Onsager's bound for Og

In atomic units and in the continuum, 118 electrons around a fixed charge 118 have H = Σ (pᵢ²/2 − 118/rᵢ) + Σ 1/rᵢⱼ, with 6903 pairs. Bound the lowest energy E.

Final and intermediate bounds are rounded outwards (lower ones down, upper ones up), with their coefficients rounded in the safe direction. Gaps and percentages come from the printed numbers.

1. Bare shells. The repulsion is positive and can be dropped. The levels −6962/n², with 2n² places each, fill as 2, 8, 18, 32, 50, 8, so E ≥ −6962·(2 + 8/4 + 18/9 + 32/16 + 50/25 + 8/36) = −640504/9 ≥ −71170.

2. Screened shells. Let v = δ/(e^(δr) − 1). Lowering the centrifugal 1/r² to v² + δv makes −118v solvable (Eckart), with levels −(118/n − nδ/2)²/2 for all ℓ < n. Once n²δ ≥ 236 a level counts as 0, which is higher. Their filled sum is at least
S = −(118 − δ/2)² − 4(59 − δ)² − 9(118/3 − 3δ/2)² − 16(59/2 − 2δ)² − 25(23.6 − 5δ/2)² = −69620 + 6490δ − 979δ²/4, if δ ≥ 59/9, which unbinds n = 6 and leaves 8 of the 118 at zero energy.
A cloud with potential Q(1/r − v) turns p²/2 − 118/r into Q/118 of the screened operator plus 1 − Q/118 of the bare one, and each is filled separately.

3. One kernel for everything. The kernel w = 1/r − v has a positive Fourier transform (Mathieu's inequality), and w(0) = δ/2. So the w-energy of 118 unit charges and a central −Q, self-energies included, isn't negative: Σ 1/rᵢⱼ ≥ QΣ w(rᵢ) − (118 + Q²)δ/4. Here and below, the rows show the best Q from a scan of integers, and a few others.
Q = 59: E ≥ (1/2)S − (1/2)·71170 − (118/4 + 3481/4)δ ≥ −70400 + 2345δ − 122.4δ², at least −59170 for δ = 9.6.
Q = 78: E ≥ (39/59)S − (20/59)·71170 − (118/4 + 6084/4)δ ≥ −70150 + 2739δ − 161.8δ², at least −58560 for δ = 8.5.
Q = 118: E ≥ S − (118/4 + 13924/4)δ ≥ −69620 + 2979δ − 244.8δ², at least −60630 for δ = 6.6.

4. Onsager's inequality. The kernel (1 − e^(−μr))/r < 1/r is positive definite, and completing its square about a potential u(r)/r with u(0) = 0 gives Σ 1/rᵢⱼ ≥ Σ u(rᵢ)/rᵢ − ½∫(u′² + u″²/μ²)dr − 59μ. For u = Q(1 − rv) the integral term is Q²(δ + δ³/(5μ²))(15 − π²)/36, and (15 − π²)/36 < 1/7. The best μ/δ is near (2Q²/2065)^(1/3).
Q = 59, μ = 1.5δ: E ≥ (1/2)S − (1/2)·71170 − (3481/7 + 3481/(35·1.5²) + 118·1.5/2)δ ≥ −70400 + 2615δ − 122.4δ², at least −56450 for δ = 11.
Q = 88, μ = 2δ: E ≥ (44/59)S − (15/59)·71170 − (7744/7 + 7744/(35·2²) + 118·2/2)δ ≥ −70020 + 3560δ − 182.6δ², at least −52670 for δ = 9.7.
Q = 118, μ = 2.4δ: E ≥ S − (13924/7 + 13924/(35·2.4²) + 118·2.4/2)δ ≥ −69620 + 4290δ − 244.8δ², at least −50830 for δ = 8.8.

5. A trial state. For this bound, take the filling 1s² 2p⁶ 2s² 3d¹⁰ 3s² 3p⁶ 4f¹⁴ 4s² 4p⁶ 4d¹⁰ 5g¹⁸ 5s² 5p⁶ 5d¹⁰ 5f¹⁴ 6h⁸, which needn't be the atom's own. Average over determinants and drop exchange. By Newton's theorem each pair repels by at most ⟨1/r⟩ of its later member, so each subshell sees a point charge Z* and can be hydrogenic. Within a nodeless one there is a further factor 1 − C(4n, 2n)/16ⁿ, at most 5/8 for 1s, 0.73 for 2p, 0.78 for 3d, 0.81 for 4f, 0.83 for 5g and 0.84 for 6h. Some combination of hydrogenic 4f and 5f is orthogonal to the 4f already chosen, and serves as 5f with energy at most −Z*²/50; likewise for 2s, 3s, 3p, 4s, 4p, 4d, 5s, 5p and 5d.
1s²: Z* = 118 − 5/16 = 117.6875, energy −2·117.6875²/2 ≤ −13850
2p⁶: Z* = 118 − 2 − 2.5·0.73 = 114.175, energy −6·114.175²/8 ≤ −9776
2s²: Z* = 118 − 8 − 0.5 = 109.5, energy −2·109.5²/8 ≤ −2997
3d¹⁰: Z* = 118 − 10 − 4.5·0.78 = 104.49, energy −10·104.49²/18 ≤ −6065
3s²: Z* = 118 − 20 − 0.5 = 97.5, energy −2·97.5²/18 ≤ −1056
3p⁶: Z* = 118 − 22 − 2.5 = 93.5, energy −6·93.5²/18 ≤ −2914
4f¹⁴: Z* = 118 − 28 − 6.5·0.81 = 84.735, energy −14·84.735²/32 ≤ −3141
4s²: Z* = 118 − 42 − 0.5 = 75.5, energy −2·75.5²/32 ≤ −356
4p⁶: Z* = 118 − 44 − 2.5 = 71.5, energy −6·71.5²/32 ≤ −958
4d¹⁰: Z* = 118 − 50 − 4.5 = 63.5, energy −10·63.5²/32 ≤ −1260
5g¹⁸: Z* = 118 − 60 − 8.5·0.83 = 50.945, energy −18·50.945²/50 ≤ −934
5s²: Z* = 118 − 78 − 0.5 = 39.5, energy −2·39.5²/50 ≤ −62
5p⁶: Z* = 118 − 80 − 2.5 = 35.5, energy −6·35.5²/50 ≤ −151
5d¹⁰: Z* = 118 − 86 − 4.5 = 27.5, energy −10·27.5²/50 ≤ −151
5f¹⁴: Z* = 118 − 96 − 6.5 = 15.5, energy −14·15.5²/50 ≤ −67
6h⁸: Z* = 118 − 110 − 3.5·0.84 = 5.06, energy −8·5.06²/72 ≤ −2.8
The sum is −43740.8, and rounding up, E ≤ −43740.

Result: −50830 ≤ E ≤ −43740. Relative to the trial state's total binding, 43740, the gaps are 62.7% (no repulsion), 33.9% (Onsager, one kernel) and 16.2% (Onsager). Screening with Q = 118 closes 74.2% of the first gap.

Uncertified slack: at Q = 118 and δ = 8.8 the true one-particle levels are 1s² −6452, 2s² −1260, 2p⁶ −1254, 3s² −341, 3p⁶ −335, 3d¹⁰ −323, 4s² −71, 4p⁶ −66, 4d¹⁰ −55, 4f¹⁴ −37, 5s² −1.3, with 56 left near zero. They sum to about −30479, against S ≈ −31461, so step 2 loses 982. A numerical mean field with exchange gives −46325, which is 2585 below the trial bound. That leaves 3523 of the gap 7090 to Onsager's step and that estimate's own error.